An electron in an island with two mirror planes and 7 facets

In nm, the crystal is cut out by z ≥ 0, x ≤ 4, y ≤ 3 and x + z ≤ 7, with their images under sign changes of x and y. Bound the lowest eigenvalue λ of the continuum −∇² with hard walls, and the confinement energy 38.1λ/m meV for an effective mass of m = 0.2 electron masses.

Bounds are rounded outwards (lower ones down, upper ones up). Gaps, percentages and energies in meV come from the printed bounds.

facet | copies | corners | area | distance from (0, 0, 3) | copies×area/distance
z = 0 | 1 | (−4, −3, 0), (4, −3, 0), (4, 3, 0), (−4, 3, 0) | 48 | 3 | 16
x = 4 | 2 | (4, −3, 0), (4, 3, 0), (4, 3, 3), (4, −3, 3) | 18 | 4 | 9
y = 3 | 2 | (−4, 3, 0), (−4, 3, 3), (0, 3, 7), (4, 3, 3), (4, 3, 0) | 40 | 3 | 80/3
x + z = 7 | 2 | (4, −3, 3), (4, 3, 3), (0, 3, 7), (0, −3, 7) | 24√2 | 2√2 | 24

The volume is 48 + 48 + 80 + 64 = 240, and a ball of that volume has a lower level (Faber–Krahn), so λ ≥ 0.6640. A trial state that is constant on scaled copies of the surface gives λ ≤ π²Σ(area/distance)/(3×volume) ≈ π²×75.667/(3×240.00), at most 1.038.

The section at height z has the area S = 48 for 0 ≤ z ≤ 3 and 84 − 12z for 3 ≤ z ≤ 7. By Faber–Krahn in the plane it costs at least V = (2.4048255…)²π/S, so the lowest level of −f″ + Vf is a lower bound. With each slab's least V, integrate −f″ + Vf = 0.669f downwards from f(7) = 0:

down to z | largest S | V ≥ | −f′/f
6.8 | 2.400 | 7.57 | 5.45
6.4 | 7.200 | 2.52 | 2.05
6 | 12.00 | 1.51 | 1.33
5.6 | 16.80 | 1.08 | 0.980
5.2 | 21.60 | 0.841 | 0.755
4.8 | 26.40 | 0.688 | 0.586
4.4 | 31.20 | 0.582 | 0.446
4 | 36.00 | 0.504 | 0.321
3.6 | 40.80 | 0.445 | 0.204
3.2 | 45.60 | 0.398 | 0.087
2.8 | 48.00 | 0.378 | −0.030
2.4 | 48.00 | 0.378 | −0.150
2 | 48.00 | 0.378 | −0.286
1.6 | 48.00 | 0.378 | −0.457
1.2 | 48.00 | 0.378 | −0.707
0.8 | 48.00 | 0.378 | −1.16
0.4 | 48.00 | 0.378 | −2.41
0 | 48.00 | 0.378 | −121

With no node, λ ≥ 0.669. Among states even under x → −x and y → −y, Liu's Crouzeix–Raviart bound (9432 faces) puts the first two levels above 0.726 and 1.39. Given the second, Lehmann–Goerisch turns each Ritz upper bound into a lower one, here with polynomials on 52 tetrahedra:

degree | functions | lower | upper | gap/upper | time
2 | 64 | 0.766 | 0.812 | 5.7% | 20 ms
3 | 220 | 0.79106 | 0.79174 | 0.086% | 40 ms
4 | 528 | 0.791408 | 0.791483 | 0.0095% | 90 ms
6 | 1808 | 0.7914495 | 0.7914566 | 0.00090% | 0.4 s

With 0.7914495 ≤ λ ≤ 0.7914566, the energy is 150.771 to 150.773 meV, of which Faber–Krahn proves 84% and the slices 85%. The lowest level that is odd under x → −x lies in [1.38326, 1.38378], by the same method, so it is 112.73 to 112.84 meV higher. The lowest level that is odd under y → −y lies in [1.6125, 1.6142], by the same method, so it is 156.40 to 156.74 meV higher.